The scattering parameter of the potential e^(−r⁴) in the d wave, bounded by its Born series

In the continuum in three dimensions, H = −∇² + g v(r) (ħ = 1, mass ½), with v(r) = e^(−r⁴). At zero energy and ℓ = 2 the radial function R approaches r² − a/r³. How tightly do N Born terms confine a at g = 600 and g = −21, and what changes with ℓ = 3?

Bounds are rounded outwards (lower ones down, upper ones up), as is the limit on the eigenvalues x, but coefficients in formulas go to the nearest. Percentages, except shares of μ, come from the printed numbers.

In the Born series a = m₀g − m₁g² + m₂g³ − …, each order inserts v and the zero-energy Green function min(r, s)²/(5 max(r, s)³) once more. Piecewise Taylor polynomials enclose these nested integrals in 0.4 s:

m₀ = ∫ r⁶ v dr/5 ≈ 0.04595313
m₁ ≈ 0.001179717, m₂ ≈ 0.00004002332, m₃ ≈ 1.460040×10⁻⁶, m₄ ≈ 5.455139×10⁻⁸, m₅ ≈ 2.055993×10⁻⁹, m₆ ≈ 7.774552×10⁻¹¹

These are moments of a positive measure μ on the eigenvalues x of the Birman–Schwinger kernel K = √v (−∇²)⁻¹ √v, and a = ∫ g dμ/(1 + gx). Here Tr K = √π/20 ≈ 0.088623 and Tr K² ≈ 0.0017917, which exceeds each x², so 0 < x < 1/23. For g > −23, Jensen's inequality for dμ shows that 0.0459531g/(1 + 0.0256722g) is below a for repulsion and above it for attraction. For x dμ it gives a ≤ 0.0459531g − 0.00117972g²/(1 + 0.0339262g). For (1 − 23x)dμ, whose mean is (m₁ − 23m₂)/(m₀ − 23m₁) ≈ 0.0137718, it gives a ≥ 0.0275444g/(1 + 0.0137718g) + 0.0184088g/(1 + g/23). With m₀m₂ − m₁² ≈ 4.4746×10⁻⁷, m₀m₃ − m₁m₂ ≈ 1.9877×10⁻⁸ and m₁m₃ − m₂² ≈ 1.2057×10⁻¹⁰, the two-point Gauss rule sharpens the first formula to (0.0459531g + 0.000861606g²)/(1 + 0.0444218g + 0.000269446g²). Decimals are shown rounded, while these formulas, the Born sums and the bounds use unrounded ones. The tables use such rules for N moments, fixing nodes at the ends of the range as needed (Radau, Lobatto), and gaps are relative to a as found by direct integration.

At g = 600 the series diverges, its radius being below m₀/m₁ ≈ 38.95:
N | Born sum | lower | upper | gap
1 | 27.57 | 1.01 | 27.6 | 777%
2 | −397.1 | 1.68 | 11.90 | 299%
3 | 8248 | 2.19 | 7.69 | 161%
4 | −181000 | 2.70 | 6.25 | 104%
5 | 4061000 | 2.81 | 4.33 | 44%
6 | −9.186×10⁷ | 3.20 | 4.18 | 29%
7 | 2.085×10⁹ | 3.22 | 3.61 | 11%
Direct integration (uncertified) gives 3.42, so the upper bound has 80% of the slack at N = 4.

At g = −21 the sector has no bound state, since 21 < 23:
N | Born sum | lower | upper | gap
1 | −0.9650 | −11.10 | −0.96 | 315%
2 | −1.485 | −6.95 | −2.09 | 151%
3 | −1.856 | −5.26 | −2.77 | 77%
4 | −2.140 | −4.44 | −3.145 | 40%
5 | −2.363 | −3.65 | −3.212 | 14%
6 | −2.539 | −3.310 | −3.22314 | 2.7%
7 | −2.679 | −3.2319 | −3.223978 | 0.25%
Direct integration (uncertified) gives −3.224053, so the four-term sum misses by 34% and the Gauss rule by 2.5%.

With ℓ = 3, R approaches r³ − a/r⁴:
m₀ = ∫ r⁸ v dr/7 ≈ 0.04046440
m₁ ≈ 0.0004790537, m₂ ≈ 8.646083×10⁻⁶, m₃ ≈ 1.765247×10⁻⁷
Now Tr K = √π/28 ≈ 0.063302 and Tr K² ≈ 0.00068340, so 0 < x < 1/38. For g > −38, 0.0299568g/(1 + 0.00676101g) + 0.0105076g/(1 + g/38) ≤ a ≤ 0.0404644g − 0.000479054g²/(1 + 0.0180483g). At g = 600 that is 3.93 ≤ a ≤ 9.70, around the integrated 5.74, a gap of 101% instead of 161%. The Gauss rule (0.0404644g + 0.000529824g²)/(1 + 0.0249325g + 0.0000815017g²) gives a ≥ 4.74. Numerically, the largest x is 1/45.13 instead of 1/26.39, and its share of μ 38% instead of 57%.